Eleven impenetrable particles of unequal masses

Point particles of masses 2, 1, 1, 1, 1, 1, 1, 2, 1, 2 and 2 keep that order in a hard box of length 1. H = −Σ(1/mᵢ)∂ᵢ², and ψ vanishes at every contact, so this is a billiard in an 11-simplex. Bound its ground energy E, in units of π².

Bounds are rounded outwards (lower ones down, upper ones up). Percentages come from the printed bounds.

Equal masses m are free fermions with E = 506/m, and adding mass lowers E, so 253 ≤ E ≤ 506.

Let s₀, …, s₁₁ be the gaps. Their product φ is positive, and its local energy Hφ/φ, whose minimum is a lower bound (Barta), is 1/(s₀s₁) + 2/(s₁s₂) + 2/(s₂s₃) + 2/(s₃s₄) + 2/(s₄s₅) + 2/(s₅s₆) + 2/(s₆s₇) + 1/(s₇s₈) + 2/(s₈s₉) + 1/(s₉s₁₀) + 1/(s₁₀s₁₁). Apply AM–GM with the weights (7, 7, 7, 7, 7, 7, 7, 4, 8, 4, 7)/72. The resulting monomial is least at s = (7, 14, 14, 14, 14, 14, 14, 11, 12, 12, 11, 7)/144, so π²E ≥ 8×72³/(7⁵⁶·8¹⁶·11²²·12²⁴·14⁹⁸)^(1/72), or E ≥ 242.5.

Dropping the kinetic energy of every (k + 1)-th particle turns it into a wall that may stand anywhere. A block between walls costs e/length², and by Hölder the blocks together cost at least (Σ∛e)³. Unequal blocks are triangles and tetrahedra, certified by finite elements. Their e and all cube roots are rounded down.

k | frozen particles | blocks' masses and e | cost
1 | 1, 3, 5, 7, 9, 11 | (1) 1; (1) 1; (1) 1; (2) 1/2; (2) 1/2 | (1 + 1 + 1 + 0.793 + 0.793)³ ≥ 96.44
1 | 2, 4, 6, 8, 10 | (2) 1/2; (1) 1; (1) 1; (1) 1; (1) 1; (2) 1/2 | (0.793 + 1 + 1 + 1 + 1 + 0.793)³ ≥ 174.3
2 | 1, 4, 7, 10 | (1, 1) 5; (1, 1) 5; (2, 1) 3.643; (2) 1/2 | (1.709 + 1.709 + 1.538 + 0.793)³ ≥ 190.0
2 | 2, 5, 8, 11 | (2) 1/2; (1, 1) 5; (1, 1) 5; (1, 2) 3.643 | (0.793 + 1.709 + 1.709 + 1.538)³ ≥ 190.0
2 | 3, 6, 9 | (2, 1) 3.643; (1, 1) 5; (1, 2) 3.643; (2, 2) 5/2 | (1.538 + 1.709 + 1.538 + 1.357)³ ≥ 231.7
3 | 1, 5, 9 | (1, 1, 1) 14; (1, 1, 2) 11.25; (2, 2) 5/2 | (2.410 + 2.240 + 1.357)³ ≥ 216.7
3 | 2, 6, 10 | (2) 1/2; (1, 1, 1) 14; (1, 2, 1) 11.72; (2) 1/2 | (0.793 + 2.410 + 2.271 + 0.793)³ ≥ 246.1
3 | 3, 7, 11 | (2, 1) 3.643; (1, 1, 1) 14; (2, 1, 2) 8.892 | (1.538 + 2.410 + 2.071)³ ≥ 218.0
3 | 4, 8 | (2, 1, 1) 11.25; (1, 1, 1) 14; (1, 2, 2) 9.163 | (2.240 + 2.410 + 2.092)³ ≥ 306.4

Each particle moves in k of its k + 1 rows, so E ≥ 96.44 + 174.3 ≥ 270.7, E ≥ (190.0 + 190.0 + 231.7)/2 ≥ 305.8 and E ≥ (216.7 + 246.1 + 218.0 + 306.4)/3 ≥ 329.0. From above, try Πsᵃ, with a power a for each gap.

gap | adjacent Σ1/m | a | Σ(1/m)/(2a − 1) | mean s
s₀ | 1/2 | 1 | 1/2 | 3/45.5 = 0.066
s₁ | 1/2 + 1 = 3/2 | 3/2 | 3/4 | 4/45.5 = 0.088
s₂ | 1 + 1 = 2 | 3/2 | 1 | 4/45.5 = 0.088
s₃ | 1 + 1 = 2 | 3/2 | 1 | 4/45.5 = 0.088
s₄ | 1 + 1 = 2 | 3/2 | 1 | 4/45.5 = 0.088
s₅ | 1 + 1 = 2 | 3/2 | 1 | 4/45.5 = 0.088
s₆ | 1 + 1 = 2 | 3/2 | 1 | 4/45.5 = 0.088
s₇ | 1 + 1/2 = 3/2 | 3/2 | 3/4 | 4/45.5 = 0.088
s₈ | 1/2 + 1 = 3/2 | 3/2 | 3/4 | 4/45.5 = 0.088
s₉ | 1 + 1/2 = 3/2 | 3/2 | 3/4 | 4/45.5 = 0.088
s₁₀ | 1/2 + 1/2 = 1 | 5/4 | 2/3 | 3.5/45.5 = 0.077
s₁₁ | 1/2 | 1 | 1/2 | 3/45.5 = 0.066

With Σ(2a + 1) = 45.5 and the fourth column's sum, Dirichlet's integral gives π²E ≤ 44.5×43.5×(29/3)/4. A polynomial factor improves on it:

degree | terms | E ≤ | excess over 329.0 | time
0 | 1 | 474.0 | 44% | 6 ms
1 | 12 | 467.5 | 42% | 7 ms
2 | 78 | 435.9 | 32% | 20 ms
3 | 364 | 425.1 | 29% | 0.4 s

So 329.0 ≤ E ≤ 425.1, where the lower bound is that of k = 3. The last trial state has the mean gaps (0.060, 0.085, 0.093, 0.094, 0.094, 0.094, 0.093, 0.085, 0.084, 0.084, 0.074, 0.060).